Quantum Max Cut on the Petersen graph

On 10 qubits, hᵢⱼ = (1 − SWAPᵢⱼ)/2 projects on a singlet. Bound the top eigenvalue λ of Σ hᵢⱼ over the 15 edges 1–2, 1–5, 1–6, 2–3, 2–7, 3–4, 3–8, 4–5, 4–9, 5–10, 6–8, 6–9, 7–9, 7–10, 8–10.

Bounds are rounded outwards (lower ones down, upper ones up). Percentages come from the printed bounds, and the share of λ that the matching achieves is rounded down.

Any state's score bounds λ from below. A maximum cut, {1,2,4,8,9,10} | {3,5,6,7}, misses 1–2, 4–9, 8–10, and scores 12/2 as a product state. Singlets on the matching 1–6, 2–7, 3–8, 4–9, 5–10 leave 1/4 on the other edges, and score 5 + 10/4 = 7.5.

From above, a star of d edges has Σh ≤ (d+1)/2, so the positive parts of 2⟨h⟩ − 1 form a fractional matching. Its dual, yᵢ + yⱼ ≥ 1 with y = 1/2 on every vertex, gives λ ≤ (15 + 5)/2 = 10.

Squares of Hermitian operators are nonnegative, and expand by h² = h and {hᵢⱼ, hᵢₖ} = (hᵢⱼ + hᵢₖ − hⱼₖ)/2. Images are under the 120 symmetries generated by (4 8)(5 6)(9 10), (1 2)(3 5)(6 7)(8 10) and (1 5 4 3 2)(6 10 9 8 7).
  (2 − (h₁,₂ + h₁,₅ + h₁,₆))² = 4 − 2(h₁,₂ + h₁,₅ + h₁,₆) − 0.5(h₂,₅ + h₂,₆ + h₅,₆), weight 1, 10 images
The weighted sum is ≥ 0, with constant 10×4 = 40. Dropping non-edges, each coefficient of −h should reach 4:
  15 edges like 1–2: 2×2 = 4
So λ ≤ 40/4 = 10.

Diagonalization certifies 8.0894 ≤ λ ≤ 8.0895. Measured from the lower end, the stars are 24% off and these squares 24%. At level k of a hierarchy, a semidefinite program finds the best sum of squares of degree-k polynomials in Paulis or swaps:
  Pauli level 1 (2 moments): λ ≤ 11.2501, 39% off
  swap level 1 (13 moments): λ ≤ 9.0468, 12% off
  Pauli level 2 (13 moments): λ ≤ 8.6461, 6.9% off
  swap level 1 plus products of two edges (35 moments, 0.2 s): λ ≤ 8.2603, 2.1% off

Uncertified ⟨h⟩ at swap level 1 (in brackets, one of several top eigenstates, symmetrized), for one edge of each symmetry class: 0.60 (0.54) on 1–2.

Total spin 5 scores 0. For each lower total spin S, the top eigenvalue, and its bound from swap level 1 with ⟨hS²⟩ = S(S+1)⟨h⟩ imposed:
  S = 4, irrep [9,1], dimension 10 − 1 = 9: 2.5; bound 2.913
  S = 3, irrep [8,2], dimension 45 − 10 = 35: x/2 ≈ 4.851, where x² − 13x + 32 = 0; bound 5.530
  S = 2, irrep [7,3], dimension 120 − 45 = 75: 7.137; bound 7.373
  S = 1, irrep [6,4], dimension 210 − 120 = 90: 8.027; bound 8.601
  S = 0, irrep [5,5], dimension 252 − 210 = 42: x/2 ≈ 8.089, where x² − 21x + 78 = 0; bound 8.926
Only S = 0 and 1 have bounds reaching λ.

By the printed squares alone, the matching achieves 7.5/10 ≥ 75.0% of λ.